Interpolating in the repulsion: masses 2, 1 and ∞ and charges −1, −0.9 and 4/3

In the 3D continuum (ħ = 1), three particles with masses 2, 1 and ∞ and charges −1, −0.9 and 4/3 have
H = p₁²/4 + p₂²/2 + 0.9/r₁₂ − 4/(3r₁₃) − 1.2/r₂₃.
E is the bottom of the spectrum, with particle 3 fixed.

Final and intermediate bounds are rounded outwards (lower ones down, upper ones up), with their coefficients rounded in the safe direction. Gaps come from the printed bounds.

1. Bazley's bound. Without 0.9/r₁₂ the ground state is exp(−8r₁₃/3 − 1.2r₂₃), at −16/9 − 0.72 = −562/225, and the next level is 0.54 higher. That alone gives E ≥ −2.4978. The bare ground state has ⟨r₁₂⟩ = 3/(16/3) + 3/2.4 − (3·(8/3)² + 7·(8/3)·1.2 + 3·1.2²)/(2·(58/15)³) ≤ 1.397, so by Cauchy–Schwarz 0.9/r₁₂ is at least 0.9/1.397 times its projector. That lifts this one state and leaves the next level where it is.
E ≥ −562/225 + min(0.9/1.397, 0.54) = −881/450 ≥ −1.9578. Let E(c) be the energy with c/r₁₂ as the repulsion. The same value −881/450 already bounds E(0.755), since 0.54·1.397 ≤ 0.755, so the rest of the repulsion has gone unused.

2. A coupling at which nothing binds. Below the threshold, the deeper atom's energy, E(c) would be an eigenvalue (HVZ theorem), with an eigenfunction ψ. Following Lieb, take the inner product of its equation with r₁₃ψ. The p₁² term is positive by Hardy's inequality, particle 2's atom minus E(c) is positive, and particle 1's attraction gives minus its coupling. Adding the same for r₂₃ψ, c⟨(r₁₃ + r₂₃)/r₁₂⟩ is less than the sum of the attractive couplings, and it is at least c by the triangle inequality. At c = 4/3 + 1.2 = 38/15 no eigenvalue can lie below the threshold, so E(38/15) = −16/9.

3. Chords. E(c) is an infimum of linear functions, so it lies above its chords. More is true: after the best dilation a state has √(−⟨H⟩) = (net attraction)/(2√(kinetic energy)), which is linear in c, so their supremum √(−E) is convex and lies below its chords.
On the chord from c = 0 to 38/15, E = E(0.9) gives the far end the weight 0.9/(38/15) = 27/76:
E ≥ −(49/76)·(562/225) − (27/76)·(16/9) ≥ −2.2420,
E ≥ −((49/76)·√(562/225) + (27/76)·√(16/9))² ≥ −2.2281.
On the chord from c = 0.755 to 38/15, E = E(0.9) gives the far end the weight (0.9 − 0.755)/(38/15 − 0.755) = 87/1067:
E ≥ −(980/1067)·(881/450) − (87/1067)·(16/9) ≥ −1.9432,
E ≥ −((980/1067)·√(881/450) + (87/1067)·√(16/9))² ≥ −1.9428.

4. A trial state. Any state's mean energy bounds E from above. Put r₁₂ = x + y, r₁₃ = x + z, r₂₃ = y + z, with volume r₁₂r₁₃r₂₃ dx dy dz. For the weight exp(−αx − βy − γz), let Π = αβγ. In units of 1/Π³, the overlap (the integral of 1) is 2(α + β + γ)(αβ + αγ + βγ) − 4Π, and the integral of 1/r₁₂ is 2α²β² + (α + β + γ)Π. By parts, ψ = e^(−F) has ⟨p²⟩ = ⟨∇²F⟩/2. Between two exponentials with exponents a, b and a′, b′ at a particle, its p² gives (a + b)(a′ + b′) − (ab′ + a′b)(1 − cos θ), with θ the angle there, and the integral of 1 − cos θ₁ is 4α²(β + γ). Take ψ = φ + χ/2, with φ = exp(−7r₁₃ − r₂₃) and χ = exp(3r₁₂ − 7r₁₃ − 6r₂₃).
φ² has (α, β, γ) = (14, 2, 16), Π = 448 and overlap 2·32·284 − 4·448 = 16384. 1/r₁₂ gives 2·28² + 14336 = 15904, 1/r₁₃ gives 2·224² + 14336 = 114688 and 1/r₂₃ gives 2·32² + 14336 = 16384.
Then p₁² gives 7·114688 = 802816 and p₂² gives 16384. The kinetic energy is (1/4)·802816 + (1/2)·16384 = 208896 and the net attraction is −0.9·15904 + (4/3)·114688 + 1.2·16384 = 2373968/15.
φχ has (α, β, γ) = (11, 4, 21), Π = 924 and overlap 2·36·359 − 4·924 = 22152. 1/r₁₂ gives 2·44² + 33264 = 37136, 1/r₁₃ gives 2·231² + 33264 = 139986 and 1/r₂₃ gives 2·84² + 33264 = 47376. The three 1 − cos θ give 12100, 2048 and 26460.
Then p₁² gives 28·22152 + 21·12100 = 874356 and p₂² gives 3·22152 + 3·2048 = 72600. The kinetic energy is (1/4)·874356 + (1/2)·72600 = 254889 and the net attraction is −0.9·37136 + (4/3)·139986 + 1.2·47376 = 210076.8.
χ² has (α, β, γ) = (8, 6, 26), Π = 1248 and overlap 2·40·412 − 4·1248 = 27968. 1/r₁₂ gives 2·48² + 49920 = 54528, 1/r₁₃ gives 2·208² + 49920 = 136448 and 1/r₂₃ gives 2·156² + 49920 = 98592.
Then p₁² gives −3·54528 + 7·136448 = 791552 and p₂² gives −3·54528 + 6·98592 = 427968. The kinetic energy is (1/4)·791552 + (1/2)·427968 = 411872 and the net attraction is −0.9·54528 + (4/3)·136448 + 1.2·98592 = 3767488/15.
Relative to φ², the other two have the weights (16/33)³ ≈ 0.1139772 and (1/4)·(14/39)³ ≈ 0.01156459. The sums are about 19232.26 for the norm, 242710.7 for the kinetic energy and 185113.1 for the attraction.
Multiplying the exponents by λ gives ⟨H⟩ ≤ 12.6200λ² − 9.62513λ. At λ ≈ 0.3813, E ≤ −9.62513²/(4·12.6200) ≤ −1.8352.

Result: −1.9428 ≤ E ≤ −1.8352. Relative to the threshold's magnitude, 16/9, the gaps are 37.3% (no repulsion), 6.9% (Bazley), 22.9% (chord from 0), 22.1% (its square-root form), 6.1% (chord from 0.755) and 6.1% (square-root chord from 0.755). A large basis gives −1.8374 (uncertified), 0.1054 above the lower bound and 0.0022 below the upper. The last particle's binding energy is between 0.0574 and 0.1651.

Second case. Three particles with masses 2, 1 and ∞ and charges −1, −0.8 and 4/3 have
H = p₁²/4 + p₂²/2 + 0.8/r₁₂ − 4/(3r₁₃) − 16/(15r₂₃).

1. Bazley's bound. Without 0.8/r₁₂ the ground state is exp(−8r₁₃/3 − 16r₂₃/15), at −16/9 − 128/225 = −176/75, and the next level is 32/75 higher. That alone gives E ≥ −2.3467. The bare ground state has ⟨r₁₂⟩ = 3/(16/3) + 3/(32/15) − (3·(8/3)² + 7·(8/3)·(16/15) + 3·(16/15)²)/(2·(56/15)³) ≤ 1.540, so by Cauchy–Schwarz 0.8/r₁₂ is at least 0.8/1.540 times its projector.
E ≥ −176/75 + min(0.8/1.540, 32/75) = −1.92. The same value −1.92 already bounds E(0.658), since (32/75)·1.540 ≤ 0.658, so the rest of the repulsion has gone unused.

2. A coupling at which nothing binds. At c = 4/3 + 16/15 = 2.4 no eigenvalue can lie below the threshold, so E(2.4) = −16/9.

3. Chords.
On the chord from c = 0 to 2.4, E = E(0.8) gives the far end the weight 0.8/2.4 = 1/3:
E ≥ −(2/3)·(176/75) − (1/3)·(16/9) = −1456/675 ≥ −2.1571,
E ≥ −((2/3)·√(176/75) + (1/3)·√(16/9))² ≥ −2.1483.
On the chord from c = 0.658 to 2.4, E = E(0.8) gives the far end the weight (0.8 − 0.658)/(2.4 − 0.658) = 71/871:
E ≥ −(800/871)·1.92 − (71/871)·(16/9) ≥ −1.9085,
E ≥ −((800/871)·√1.92 + (71/871)·√(16/9))² ≥ −1.9083.

4. A trial state. Take ψ = φ + χ/3, with φ = exp(−8r₁₃ − r₂₃) and χ = exp(3r₁₂ − 8r₁₃ − 6r₂₃).
φ² has (α, β, γ) = (16, 2, 18), Π = 576 and overlap 2·36·356 − 4·576 = 23328. 1/r₁₂ gives 2·32² + 20736 = 22784, 1/r₁₃ gives 2·288² + 20736 = 186624 and 1/r₂₃ gives 2·36² + 20736 = 23328.
Then p₁² gives 8·186624 = 1492992 and p₂² gives 23328. The kinetic energy is (1/4)·1492992 + (1/2)·23328 = 384912 and the net attraction is −0.8·22784 + (4/3)·186624 + (16/15)·23328 = 255488.
φχ has (α, β, γ) = (13, 4, 23), Π = 1196 and overlap 2·40·443 − 4·1196 = 30656. 1/r₁₂ gives 2·52² + 47840 = 53248, 1/r₁₃ gives 2·299² + 47840 = 226642 and 1/r₂₃ gives 2·92² + 47840 = 64768. The three 1 − cos θ give 18252, 2304 and 35972.
Then p₁² gives 40·30656 + 24·18252 = 1664288 and p₂² gives 3·30656 + 3·2304 = 98880. The kinetic energy is (1/4)·1664288 + (1/2)·98880 = 465512 and the net attraction is −0.8·53248 + (4/3)·226642 + (16/15)·64768 = 328676.8.
χ² has (α, β, γ) = (10, 6, 28), Π = 1680 and overlap 2·44·508 − 4·1680 = 37984. 1/r₁₂ gives 2·60² + 73920 = 81120, 1/r₁₃ gives 2·280² + 73920 = 230720 and 1/r₂₃ gives 2·168² + 73920 = 130368.
Then p₁² gives −3·81120 + 8·230720 = 1602400 and p₂² gives −3·81120 + 6·130368 = 538848. The kinetic energy is (1/4)·1602400 + (1/2)·538848 = 670024 and the net attraction is −0.8·81120 + (4/3)·230720 + (16/15)·130368 = 5726848/15.
Relative to φ², the other two have the weights (2/3)·(144/299)³ ≈ 0.07447022 and (1/9)·(12/35)³ ≈ 0.004478134. The sums are about 25781.1 for the norm, 422579 for the kinetic energy and 281674 for the attraction.
Multiplying the exponents by λ gives ⟨H⟩ ≤ 16.3911λ² − 10.9256λ. At λ ≈ 0.3333, E ≤ −10.9256²/(4·16.3911) ≤ −1.8206.

Result: −1.9083 ≤ E ≤ −1.8206. Relative to the threshold's magnitude, 16/9, the gaps are 29.6% (no repulsion), 5.6% (Bazley), 18.9% (chord from 0), 18.4% (its square-root form), 4.9% (chord from 0.658) and 4.9% (square-root chord from 0.658). A large basis gives −1.8217 (uncertified). The last particle's binding energy is between 0.0428 and 0.1306.